Bounds on ground-state correlations in the Hubbard model on the chain of edge-sharing hexagons at n = 1/4

Spin-½ electrons move on an infinite one-dimensional lattice with sites A, B, C and D in each cell. Each cell's bonds, with the far end's cell offset in brackets, are of two types:
  α (legs): A–B, C–D, B–A(1), D–C(1), with t = 1
  β (rungs): A–C, with t = 1.5
Coordination numbers are 3 for A and C, and 2 for B and D.

  H = −Σ_bonds t T_ij + Σ_sites U d_i,

with T_ij = Σ_σ (c†_iσ c_jσ + h.c.), n_i = n_i↑ + n_i↓ and d_i = n_i↑ n_i↓. Here U = 2. There are n = 1/4 electrons per site, or 1 per cell, and e is the ground-state energy per site. What can be proved about ⟨d(A0)⟩ and ⟨S(A0)·S(C0)⟩, with S_i the spin at i, and about other local means, in any ground state averaged over the translations and point symmetries of H? Sites are named by position, so B1 is site B of cell 1.

Bounds and proved ranges are rounded outwards (lower ends down, upper ends up). Percentages and ratios come from the printed numbers.

Averaging also over spin rotations changes none of the means bounded here. The state's expectation values (moments) have the given density, and obey four more kinds of constraint. Minimizing and maximizing a mean over all symmetric moments that do so is a semidefinite program, whose dual certifies the range.

Positivity: ⟨O†O⟩ ≥ 0 for every O on one bond, and for all linear combinations of the following. Operators are taken from windows: those of radius 0 to 4, counted in bonds, around the site B0 hold 1, 3, 7, 12 and 16 sites. The largest supplies c_i; b_i. That of radius 2 supplies S_i; {n_i, n_i²}; c_i c_i; c†_i c_j; c_i c_j; ñ_i c_j; S_i c_j; c†_i c_j c_j; S_i S_j. Here a pair i, j is a bond; ñ_i = n_i − 1; b_iσ = (2n_i,−σ − 1)c_iσ. Adjoints and all spin components are included. These involve 707 moments and give e ≥ −0.6629.

Energy: a ground state lies below every trial state. Uncorrelated sites, filled at random so as to minimize just the on-site terms, have energy 0. A Hartree–Fock state with no appreciable local spins and about equal densities on equivalent sites gives e ≤ −0.6399. Matrix-product states of bond dimension 16, 40 and 100 give e ≤ −0.6468, −0.6490 and −0.6494. So the moments' energy is held below −0.6494.

Stationarity: ⟨[H, O]⟩ = 0 for every number-conserving O. A search among O of low degree gave 37 independent equations with no new moments, raising the bound to −0.6627. Of four simple examples, the three most violated without stationarity follow. We write P_ij = c†_i↑ c†_i↓ c_j↓ c_j↑ + h.c., X_ij = Σ_σ (c†_iσ c_jσ + h.c.) n_i,−σ, Y_ij = Σ_σ (c†_iσ c_jσ + h.c.)(n_i,−σ − n_j,−σ)², S_ij = ½ c†_i σ c_j + h.c. (σ being the Pauli matrices) and R_kij = c†_k↑ c†_k↓ (c_i↓ c_j↑ + c_j↓ c_i↑) + h.c.
O = Σ_σ n_i,−σ c†_iσ c_jσ − h.c., with i = C0, j = A0, gives after merging equivalent terms
  6⟨d(A0)⟩ − 1.5⟨n(A0) n(C0)⟩ + 6⟨S(A0)·S(C0)⟩ + 3⟨P(A0,C0)⟩ + ⟨Y(A0,C0)⟩ + 2⟨X(A0,D0)⟩ − ⟨n(C0) T(A0,D0)⟩ + 4⟨S(C0)·S(A0,D0)⟩ + 2⟨R(C0,A0,D0)⟩ = 0.
From the best trial state's unrounded means these terms are about 0.0903, −0.0747, −0.2239, 0.0903, 0.1548, 0.1074, −0.0629, −0.1888 and 0.1074, with sum −0.0001. Without stationarity, the moments found at the lowest and highest ⟨d(A0)⟩ make it −0.11 and 0.28.
O = Σ_σ n_i,−σ c†_iσ c_jσ − h.c., with i = A1, j = B1, gives after merging equivalent terms
  4⟨d(A1)⟩ − ⟨n(A1) n(B1)⟩ + 4⟨S(A1)·S(B1)⟩ + 2⟨P(A1,B1)⟩ + ⟨X(A1,B1)⟩ − ⟨X(B1,A1)⟩ + ⟨Y(A1,B1)⟩ + ⟨X(A1,A2)⟩ − 0.75⟨n(A1) T(B1,C1)⟩ + 3⟨S(A1)·S(B1,C1)⟩ + 1.5⟨R(A1,B1,C1)⟩ − 0.5⟨n(A1) T(B0,B1)⟩ + 2⟨S(A1)·S(B0,B1)⟩ + ⟨R(A1,B0,B1)⟩ = 0.
From the best trial state's unrounded means these terms are about 0.06, −0.03, −0.06, 0.02, 0.05, −0.02, 0.07, 0.06, −0.05, −0.14, 0.08, −0.01, −0.06 and 0.03, which cancel to two decimals. Without stationarity, the moments found at the lowest and highest ⟨d(A0)⟩ make it −0.09 and 0.17.
O = Σ_σ c†_iσ c_jσ − h.c., with i = B1, j = A1, gives after merging equivalent terms
  −2⟨n(A1)⟩ + 2⟨n(B1)⟩ − 2⟨X(A1,B1)⟩ + 2⟨X(B1,A1)⟩ + 1.5⟨T(B1,C1)⟩ − ⟨T(A1,A2)⟩ + ⟨T(B0,B1)⟩ = 0.
From the best trial state's unrounded means these terms are about −0.681, 0.319, −0.098, 0.046, 0.618, −0.409 and 0.205, which cancel to three decimals. Without stationarity, the moments found at the lowest and highest ⟨d(A0)⟩ make it 0.14 and −0.16.

Stability: the state is a ground state of H − μN for some chemical potential μ, so ⟨O†[H − μN, O]⟩ ≥ 0. This is imposed for linear combinations of one-site operators from the window of radius 2. Since μ is unknown, they have to conserve N. For Hermitian O it is the sum rule ⟨[O, [H, O]]⟩ ≥ 0:
  O = d(A0) gives 2⟨X(A0,B0)⟩ + 1.5⟨X(A0,C0)⟩ ≥ 0;
  O = n(A0) gives 2⟨T(A0,B0)⟩ + 1.5⟨T(A0,C0)⟩ ≥ 0.

The table has the proved ranges as constraints are added, and then as some are weakened again.
constraints | ⟨d(A0)⟩ | ⟨S(A0)·S(C0)⟩ | seconds
single bonds and energy | 0.0000 to 0.0626 | −0.166 to 0.025 | <0.1
positivity and energy | 0.0007 to 0.0324 | −0.076 to −0.001 | 2
+ stationarity | 0.0029 to 0.0240 | −0.060 to −0.006 | 2
+ stability | 0.0029 to 0.0240 | −0.060 to −0.006 | 3
all four, with the mean-field ceiling −0.6399 | 0.0013 to 0.0280 | −0.070 to 0.001 | 3
no energy ceiling | 0.0000 to 0.1822 | −0.189 to 0.096 | 2
no energy ceiling and no stability | 0.0000 to 0.1923 | −0.190 to 0.096 | 2
For ⟨d(A0)⟩, stationarity narrows the range by 33%. With no ceiling it is 8.6 times as wide, and there stability cuts 5.3% of the range. For ⟨S(A0)·S(C0)⟩, stationarity narrows the range by 28%. With no ceiling it is 5.3 times as wide.

With all constraints, the proved ranges are these, beside uncertified values.
mean | bonds apart | proved range | best trial state | mean field
⟨n(A0)⟩ | 0 | 0.326 to 0.355 | 0.341 | 0.337
⟨n(B0)⟩ | 0 | 0.145 to 0.174 | 0.159 | 0.163
⟨d(A0)⟩ | 0 | 0.0029 to 0.0240 | 0.0151 | 0.0284
⟨d(B0)⟩ | 0 | 0.0004 to 0.0076 | 0.0032 | 0.0066
⟨T(A0,C0)⟩ | 1 | 0.613 to 0.707 | 0.675 | 0.674
⟨T(A0,B0)⟩ | 1 | 0.390 to 0.437 | 0.414 | 0.422
⟨T(A0,A1)⟩ | 2 | 0.327 to 0.481 | 0.409 | 0.424
⟨T(B0,C0)⟩ | 2 | 0.368 to 0.433 | 0.412 | 0.422
⟨S(A0)·S(C0)⟩ | 1 | −0.060 to −0.006 | −0.037 | −0.043
⟨S(A0)·S(B0)⟩ | 1 | −0.028 to 0.001 | −0.015 | −0.017
⟨S(B0)·S(C0)⟩ | 2 | −0.037 to 0.013 | −0.019 | −0.017
⟨n(A0) n(B0)⟩ | 1 | 0.010 to 0.051 | 0.030 | 0.033
⟨n(A0) n(C0)⟩ | 1 | 0.009 to 0.080 | 0.050 | 0.057
⟨n(B0) n(C0)⟩ | 2 | 0.007 to 0.066 | 0.035 | 0.033
⟨n(A0) n(A1)⟩ | 2 | 0.018 to 0.177 | 0.100 | 0.091
⟨P(A0,B0)⟩ | 1 | 0.000 to 0.021 | 0.011 | 0.022

The sign of the spin correlation is antiferromagnetic for ⟨S(A0)·S(C0)⟩, and left open for ⟨S(A0)·S(B0)⟩ and ⟨S(B0)·S(C0)⟩. The ranges prove, for instance, ⟨n(A0)⟩ > ⟨n(B0)⟩ and ⟨T(A0,C0)⟩ > ⟨T(A0,B0)⟩. They exclude the mean-field value of ⟨d(A0)⟩ and ⟨P(A0,B0)⟩. The energy itself is known to 2.0% of the 0.6494 gained over the uncorrelated sites: −0.6627 ≤ e ≤ −0.6494.